Which excitation classes a density-matrix bound needs: aniline (C₆H₇N), (8e, 7o)

The model geometry is Cs, with these bond lengths in Å: C1–N 1.38; C1–C2, C1–C6 1.40; C2–C3, C5–C6 1.38; C3–C4, C4–C5 1.39; N–H1, N–H2 1.01; C2–H3, C6–H7 1.08; C3–H4, C5–H6 1.08; C4–H5 1.08. Angles: C2–C1–N 121°, C3–C2–C1 120°, C4–C3–C2 120°, H1–N–C1 116°, H3–C2–C1 119°, H4–C3–C2 120°. Dihedrals: C3–C2–C1–N 176°, C4–C3–C2–C1 0°, C2–C1–N–H1 161°, H3–C2–C1–N −3°, H4–C3–C2–C1 180°, H5–C4–C3–C2 180°, C6–C1–N–H1 about 6°. H is the Coulomb Hamiltonian of 8 electrons in the 7 natural orbitals of a ¹A′ CASSCF/6-31G solution, with 21 inner orbitals (13 a′, 8 a″) kept full. This finite model is defined by its integrals in double precision, and its lower bounds say nothing about the continuum.

Orbitals (Cs labels; main atomic weights):
1 (a′): σ(C–N, C–C); N 2p 63%, C1 2s 14%
2 (a′): π(C–C); C2/C6 2p 37%, C3/C5 2p 34%
3 (a″): π(C2–C3, C5–C6); C2/C6 2p 51%, C3/C5 2p 49%
4 (a′): π(C–C); C4 2p 37%, C1 2p 23%, C2/C6 2p 19%
5 (a′): π*(C–N, C–C); C4 2p 32%, C1 2p 30%, C3/C5 2p 20%
6 (a″): π*(C2–C3, C5–C6); C3/C5 2p 51%, C2/C6 2p 49%
7 (a′): π*(C–C); C2/C6 2p 34%, C3/C5 2p 30%, C1 2p 19%

The determinant Φ with occupations |2222000⟩ lies at −285.5949 hartree. E is H's lowest singlet eigenvalue, in millihartree (mEh) from there, and −E will be called the correlation energy. If operators are sorted by whether each index is filled or empty in Φ, which classes tighten the lower bound?

Energy bounds are rounded outwards (lower ones down, upper ones up). The gaps and percentages that follow come from the printed numbers.

⟨H⟩ is linear in the one- and two-electron density matrices (the moments), so its minimum under conditions that every state obeys is a lower bound, here certified in interval arithmetic. The minimizing moments are called the optimum. With annihilators a, occupations n = a†a and their total N, ⟨B†B⟩ ≥ 0 for any linear combination B of monomials aa (D), a†a† (Q) or a†a (G). For aaa (T1) or a†aa (T2), the three-electron terms cancel in ⟨B†B + BB†⟩ ≥ 0. The moments are spin-invariant, and obey the sum rules ⟨X(N − 8)⟩ = ⟨XS_z⟩ = 0 for X = 1 or a†a.

Full CI (260 ¹A′ functions) gives a state Ψ with the leading weights |2222000⟩ 0.875, |2211110⟩ 0.032, |2220200⟩ 0.027, |2202020⟩ 0.022, |2121101⟩ 0.014, |2112011⟩ 0.014 and occupations 1.998, 1.957, 1.899, 1.888, 0.112, 0.105, 0.043. Ψ proves E ≤ −78.786 and is numerically exact, so a lower bound's gap to that is its own slack. DQG gives E ≥ −91.58 in 0.08 s, a gap of 12.794 mEh, or 16% of the correlation energy.

Write o for an annihilator on the filled orbitals 1, 2, 3 and 4, and v for one on the empty 5, 6 and 7. The column Φ has ⟨B†B⟩, or ⟨B†B + BB†⟩, in Φ for a monomial B on distinct spin orbitals. Moments are uncertified. Barring one class of monomials from the B of DQG gives:
class | monomials | Φ | E ≥ without it | factor on the gap
oo (D) | C(8,2) = 28 | 1 | −94.79 | ×1.25
ov (D) | 8×6 = 48 | 0 | −93.05 | ×1.11
vv (D) | C(6,2) = 15 | 0 | −94.80 | ×1.25
o†o† (Q) | C(8,2) = 28 | 0 | −96.43 | ×1.38
o†v† (Q) | 8×6 = 48 | 0 | −95.76 | ×1.33
v†v† (Q) | C(6,2) = 15 | 1 | −95.38 | ×1.30
o†o (G) | 8×8 = 64 | 0 | −126.8 | ×3.75
o†v (G) | 8×6 = 48 | 0 | −188.9 | ×8.61
v†o (G) | 6×8 = 48 | 1 | −176.5 | ×7.64
v†v (G) | 6×6 = 36 | 0 | −139.1 | ×4.71

Without vv, the optimum violates D, for example on orbitals 4 [π(C–C)], 5 [π*(C–N, C–C)] and 7 [π*(C–C)]. Take B₁ = a₄↓a₄↑, B₂ = a₅↓a₅↑ and B₃ = a₇↓a₇↑.
rounded mean of | Ψ | optimum
B₁†B₁ = n₄↑n₄↓ | 0.9197 | 0.9228
B₂†B₂ = n₅↑n₅↓ | 0.0317 | 0.0325
B₃†B₃ = n₇↑n₇↓ | 0.0056 | 0.0112
B₁†B₂ = a†₄↑a†₄↓a₅↓a₅↑ | −0.1624 | −0.1667
B₁†B₃ = a†₄↑a†₄↓a₇↓a₇↑ | −0.0367 | −0.0815
B₂†B₃ = a†₅↑a†₅↓a₇↓a₇↑ | 0.0087 | 0.0047
For B = B₁ + 3B₂ + 3B₃, the last column gives ⟨B†B⟩ = 0.9228 + 9×0.0325 + 9×0.0112 − 6×0.1667 − 6×0.0815 + 18×0.0047 = −0.0885, against 0.2174 in Ψ.

Without o†o†, the optimum violates Q, for example on orbitals 1 [σ(C–N, C–C)], 4 [π(C–C)] and 5 [π*(C–N, C–C)]. Take B₁ = a†₅↑a†₅↓, B₂ = a†₄↑a†₄↓ and B₃ = a†₁↑a†₁↓.
rounded mean of | Ψ | optimum
B₁†B₁ = (1−n₅↑)(1−n₅↓) = 1 − n₅↑ − n₅↓ + n₅↑n₅↓ | 0.920 | 0.919
B₂†B₂ = (1−n₄↑)(1−n₄↓) = 1 − n₄↑ − n₄↓ + n₄↑n₄↓ | 0.032 | 0.038
B₃†B₃ = (1−n₁↑)(1−n₁↓) = 1 − n₁↑ − n₁↓ + n₁↑n₁↓ | 0.001 | −0.002
B₁†B₂ = a₅↓a₅↑a†₄↑a†₄↓ = a†₄↑a†₄↓a₅↓a₅↑ | −0.162 | −0.166
B₁†B₃ = a₅↓a₅↑a†₁↑a†₁↓ = a†₁↑a†₁↓a₅↓a₅↑ | −0.017 | −0.039
B₂†B₃ = a₄↓a₄↑a†₁↑a†₁↓ = a†₁↑a†₁↓a₄↓a₄↑ | 0.003 | −0.006
The last column's −0.002 for B₃ is already impossible, and the cross terms make it worse. For B = B₁ + 3B₂ + 4B₃, ⟨B†B⟩ = 0.919 + 9×0.038 − 16×0.002 − 6×0.166 − 8×0.039 − 24×0.006 = −0.223, against 0.188 in Ψ.

Without o†v, the optimum violates G, for example on orbitals 3 [π(C2–C3, C5–C6)], 4 [π(C–C)], 5 [π*(C–N, C–C)] and 6 [π*(C2–C3, C5–C6)]. Take B₁ = a†₅↑a₄↑, B₂ = a†₆↓a₃↓ and B₃ = a†₃↑a₆↑.
rounded mean of | Ψ | optimum
B₁†B₁ = n₄↑(1−n₅↑) = n₄↑ − n₄↑n₅↑ | 0.926 | 0.853
B₂†B₂ = n₃↓(1−n₆↓) = n₃↓ − n₃↓n₆↓ | 0.931 | 0.849
B₃†B₃ = (1−n₃↑)n₆↑ = n₆↑ − n₃↑n₆↑ | 0.034 | 0.119
B₁†B₂ = a†₄↑a₅↑a†₆↓a₃↓ = −a†₄↑a†₆↓a₅↑a₃↓ | −0.026 | 0.001
B₁†B₃ = a†₄↑a₅↑a†₃↑a₆↑ = −a†₃↑a†₄↑a₆↑a₅↑ | 0.076 | 0.326
B₂†B₃ = a†₃↓a₆↓a†₃↑a₆↑ = a†₃↑a†₃↓a₆↓a₆↑ | −0.149 | −0.212
For B = B₁ − B₂ − 3B₃, the last column gives ⟨B†B⟩ = 0.853 + 0.849 + 9×0.119 − 2×0.001 − 6×0.326 − 6×0.212 = −0.457, against 0.865 in Ψ.

Now add one three-index class to DQG. An eigenvalue is the least value of a condition's mean square over B with coefficients of norm 1, here at the DQG optimum (– if above −10⁻⁵).
class | monomials | Φ | eigenvalue | E ≥ | gap closed
ooo (T1) | C(8,3) = 56 | 1 | – | −91.58 | 0%
oov (T1) | C(8,2)×6 = 168 | 0 | −0.0080 | −87.47 | 32%
ovv (T1) | 8×C(6,2) = 120 | 0 | −0.0078 | −87.97 | 28%
vvv (T1) | C(6,3) = 20 | 1 | – | −91.58 | 0%
o†oo (T2) | 8×C(8,2) = 224 | 0 | −0.0018 | −91.55 | 0.2%
o†ov (T2) | 8×8×6 = 384 | 0 | −0.016 | −87.53 | 32%
o†vv (T2) | 8×C(6,2) = 120 | 1 | – | −91.58 | 0%
v†oo (T2) | 6×C(8,2) = 168 | 1 | – | −91.58 | 0%
v†ov (T2) | 6×8×6 = 288 | 0 | −0.016 | −87.53 | 32%
v†vv (T2) | 6×C(6,2) = 90 | 0 | −0.0024 | −91.54 | 0.3%

Within oov, the DQG optimum violates T1, for example on orbitals 2 [π(C–C)], 3 [π(C2–C3, C5–C6)], 4 [π(C–C)], 5 [π*(C–N, C–C)], 6 [π*(C2–C3, C5–C6)] and 7 [π*(C–C)]. Take B₁ = a₇↑a₄↑a₂↓, B₂ = a₅↑a₄↓a₄↑ and B₃ = a₆↑a₄↑a₃↓ (braces are anticommutators).
rounded mean of | Ψ | DQG
{B₁†, B₁} = n₂↓n₄↑n₇↑ + (1−n₂↓)(1−n₄↑)(1−n₇↑) = 1 − n₂↓ − n₄↑ − n₇↑ + n₂↓n₄↑ + n₂↓n₇↑ + n₄↑n₇↑ | 0.0094 | 0.0068
{B₂†, B₂} = n₄↑n₄↓n₅↑ + (1−n₄↑)(1−n₄↓)(1−n₅↑) | 0.0056 | 0.0047
{B₃†, B₃} = n₃↓n₄↑n₆↑ + (1−n₃↓)(1−n₄↑)(1−n₆↑) | 0.0064 | 0.0031
{B₁†, B₂} = −[n₄↑ + (1−n₄↑)]a†₂↓a†₇↑a₅↑a₄↓ = −a†₂↓a†₇↑a₅↑a₄↓ | 0.0036 | 0.0055
{B₁†, B₃} = [n₄↑ + (1−n₄↑)]a†₂↓a†₇↑a₆↑a₃↓ = a†₂↓a†₇↑a₆↑a₃↓ | −0.0042 | −0.0051
{B₂†, B₃} = −[n₄↑ + (1−n₄↑)]a†₄↓a†₅↑a₆↑a₃↓ = −a†₄↓a†₅↑a₆↑a₃↓ | 0.0013 | 0.0039
For B = B₁ − B₂ + B₃, the last column gives ⟨B†B + BB†⟩ = 0.0068 + 0.0047 + 0.0031 − 2×0.0055 − 2×0.0051 − 2×0.0039 = −0.0144, against 0.0032 in Ψ. Alone, this 3×3 block gives E ≥ −90.31, closing 9.9% of the gap.

Two classes in the same B also bring their cross terms. The best six of the 21 pairs within T1 or T2:
pair | their separate shares | E ≥ | gap closed
o†ov with v†ov | 32% and 32% | −85.38 | 48%
oov with vvv | 32% and 0% | −85.38 | 48%
ooo with ovv | 0% and 28% | −85.45 | 48%
oov with ovv | 32% and 28% | −85.61 | 47%
o†ov with v†oo | 32% and 0% | −85.87 | 45%
o†vv with v†ov | 0% and 32% | −86.03 | 43%

Across o†ov and v†ov, the DQG optimum violates T2, for example on orbitals 2 [π(C–C)], 3 [π(C2–C3, C5–C6)], 4 [π(C–C)], 5 [π*(C–N, C–C)], 6 [π*(C2–C3, C5–C6)] and 7 [π*(C–C)]. Take B₁ = a†₅↓a₇↑a₄↑, B₂ = a†₆↓a₇↑a₃↑ and B₃ = a†₄↓a₇↑a₂↑.
rounded mean of | Ψ | DQG
{B₁†, B₁} = n₄↑(1−n₅↓)n₇↑ + (1−n₄↑)n₅↓(1−n₇↑) = n₅↓ − n₄↑n₅↓ + n₄↑n₇↑ − n₅↓n₇↑ | 0.0486 | 0.0396
{B₂†, B₂} = n₃↑(1−n₆↓)n₇↑ + (1−n₃↑)n₆↓(1−n₇↑) | 0.0446 | 0.0344
{B₃†, B₃} = n₂↑(1−n₄↓)n₇↑ + (1−n₂↑)n₄↓(1−n₇↑) | 0.0101 | 0.0133
{B₁†, B₂} = −[n₇↑ + (1−n₇↑)]a†₄↑a†₆↓a₅↓a₃↑ = −a†₄↑a†₆↓a₅↓a₃↑ | 0.0352 | 0.0372
{B₁†, B₃} = −[n₇↑ + (1−n₇↑)]a†₄↑a†₄↓a₅↓a₂↑ = −a†₄↑a†₄↓a₅↓a₂↑ | 0.0008 | 0.0031
{B₂†, B₃} = −[n₇↑ + (1−n₇↑)]a†₃↑a†₄↓a₆↓a₂↑ = −a†₃↑a†₄↓a₆↓a₂↑ | −0.0009 | −0.0029
For B = 2B₁ − 2B₂ − B₃, the last column gives ⟨B†B + BB†⟩ = 4×0.0396 + 4×0.0344 + 0.0133 − 8×0.0372 − 4×0.0031 − 4×0.0029 = −0.0123, against 0.0945 in Ψ. Alone, this 3×3 block gives E ≥ −91.56, closing 0.2% of the gap.

Across oov and vvv, the DQG optimum violates T1, for example on orbitals 3 [π(C2–C3, C5–C6)], 4 [π(C–C)], 5 [π*(C–N, C–C)], 6 [π*(C2–C3, C5–C6)] and 7 [π*(C–C)]. Take B₁ = a₇↑a₆↑a₅↑ and B₂ = a₇↑a₄↑a₃↑.
rounded mean of | Ψ | DQG
{B₁†, B₁} = n₅↑n₆↑n₇↑ + (1−n₅↑)(1−n₆↑)(1−n₇↑) = 1 − n₅↑ − n₆↑ − n₇↑ + n₅↑n₆↑ + n₅↑n₇↑ + n₆↑n₇↑ | 0.882 | 0.893
{B₂†, B₂} = n₃↑n₄↑n₇↑ + (1−n₃↑)(1−n₄↑)(1−n₇↑) | 0.014 | 0.004
{B₁†, B₂} = [n₇↑ + (1−n₇↑)]a†₅↑a†₆↑a₄↑a₃↑ = a†₅↑a†₆↑a₄↑a₃↑ | −0.076 | −0.092
In the last column the cross term's size exceeds the Cauchy–Schwarz limit √(0.893×0.004) = 0.060. For B = B₁ + 7B₂, ⟨B†B + BB†⟩ = 0.893 + 49×0.004 − 14×0.092 = −0.199, against 0.504 in Ψ. Alone, this 2×2 block gives E ≥ −91.37, closing 1.6% of the gap.

From the best pair, classes are added according to the eigenvalue that they expose at the last optimum.
added | eigenvalue | spin-adapted operators | E ≥ | gap over −E | DQG gap closed | seconds
o†ov, v†ov | −0.018 | 252 | −85.38 | 8.4% | 48% | 0.3
o†vv | −0.0062 | 300 | −83.72 | 6.3% | 61% | 0.4
o†oo | −0.0026 | 388 | −81.37 | 3.3% | 80% | 0.7
v†vv | −0.0013 | 424 | −80.209 | 1.8% | 89% | 0.8
v†oo | −0.00057 | 490 | −79.317 | 0.67% | 96% | 1.1
ooo, oov, ovv, vvv | not calculated | 637 | −79.307 | 0.66% | 96% | 1.2

With 40% of the operators, o†ov and v†ov bring 51% of what all of T1 and T2 bring.